An exciton in a dielectric quantum well

Both carriers lie in the midplane of a slab of width L = 1, with 7/3 times its surroundings' permittivity, so v = 1/r + 2Σ 0.4ⁿ/√(r² + n²) over n ≥ 1. In excitonic units the relative motion in the continuum plane has H = −½∇² + V, with V = −v. Enclose E, the lowest level with angular momentum m = 2.

Bounds are rounded outwards (lower ones down, upper ones up), and coefficients so as to lower each tangent and raise the parabola. Gaps and percentages come from the printed numbers.

On radial functions, with measure r dr, H = −½(d²/dr² + (1/r)d/dr) + 2/r² + V. Near 0, v ≈ 1/r + 1.022, and far out v ≈ (7/3)/r − (70/27)/r³. Since V ≥ −(7/3)/r, the Coulomb level with no nodes, n = 5/2, gives E ≥ −(7/3)²/(2·2.5²) = −98/225. V is convex in 1/r, so it lies above its tangent at r = 3.2, −0.0688 − 1.958/r. Hence E ≥ −0.0688 − 1.958²/(2·2.5²) ≥ −0.3756. V is concave in r², so it lies below the parabola −0.76 + 0.01306r² that touches at r = 4.3. Its frequency is ω = √0.02612, so E ≤ −0.76 + 3ω ≤ −0.275.

The positive function ψ = r² (r + 0.83)^(0.3735) exp(−0.85r) has
  Hψ/ψ = V − 0.36125 + 1/r + 1.442475/(r + 0.83) + 0.116998875/(r + 0.83)².
Interval arithmetic shows that this exceeds −0.366 everywhere, so by Barta's theorem E does too.
Some values, each from the unrounded v:
r | r·v | V | tangent | parabola | Hψ/ψ
0.1 | 1.10 | −11.0 | −19.6 | −0.760 | 0.308
0.4 | 1.38 | −3.46 | −4.96 | −0.758 | −0.0720
1 | 1.77 | −1.77 | −2.03 | −0.747 | −0.306
2 | 2.05 | −1.02 | −1.05 | −0.708 | −0.361
3 | 2.16 | −0.721 | −0.721 | −0.642 | −0.364
4 | 2.22 | −0.555 | −0.558 | −0.551 | −0.363
6 | 2.27 | −0.379 | −0.395 | −0.290 | −0.360
10 | 2.31 | −0.231 | −0.265 | 0.546 | −0.358
20 | 2.33 | −0.116 | −0.167 | 4.46 | −0.358

Temple's E ≥ ⟨H⟩ − variance/(ρ − ⟨H⟩) needs a floor ρ under all but one level of m = 2. The tangent at r = 5.8, with n = 7/2, gives −0.018 − 2.168²/(2·3.5²) ≥ −0.2099. That is used as ρ. The trial φ = r² (1 + 0.56r)exp(−0.96r) has Hφ = r² (0.8608 − 0.258048r)exp(−0.96r) + (V + 1/r)φ, so ⟨H⟩ ≈ 0.2971 − 0.6581 = −0.3610, the first term being kinetic, with variance 4.22e-5. Subtracting 4.22e-5/0.151 gives E ≥ −0.3613.

Lehmann's and Ritz's bounds from r² (1 + (α − 0.4)r)exp(−αr), with a geometric sequence of α chosen afresh in each row. The moments (uncertified) are Ritz's, and the variance is that of the mixture with the highest Temple bound. Gaps are relative to the binding at the best upper bound.
functions | first α | ratio | ⟨r⟩ | ⟨v⟩ | variance | lower | upper | gap/binding | seconds, given the α
1 | 0.96 | – | 3.81 | 0.658 | 4.2e-5 | −0.36126 | −0.36097 | 8.0e-4 | 0.008
2 | 0.88 | 1.3 | 3.89 | 0.650 | 2.7e-6 | −0.361142 | −0.361126 | 4.4e-5 | 0.008
3 | 0.88 | 1.3 | 3.89 | 0.650 | 1.4e-6 | −0.3611370 | −0.3611279 | 2.5e-5 | 0.01
5 | 0.9 | 1.3 | 3.89 | 0.650 | 1.0e-7 | −0.36112881 | −0.36112858 | 6.4e-7 | 0.01

So −0.36112881 ≤ E ≤ −0.36112858. Half of the variance comes from r < 5.8 with one function, and from r < 7.8 with 5. Relative to the binding energy, the earlier lower bounds fall short of the best upper one by 21% (Coulomb), 4.0% (tangent) and 1.3% (Barta).

Varying L:
L | tangent | parabola | lower | upper
0.35 | −0.4222 | −0.297 | −0.41473 | −0.41472
0.7 | −0.3971 | −0.285 | −0.38443 | −0.38442
1 | −0.3756 | −0.275 | −0.36113 | −0.36112
1.4 | −0.3499 | −0.26 | −0.33488 | −0.33487
2.8 | −0.2854 | −0.2223 | −0.27278 | −0.27277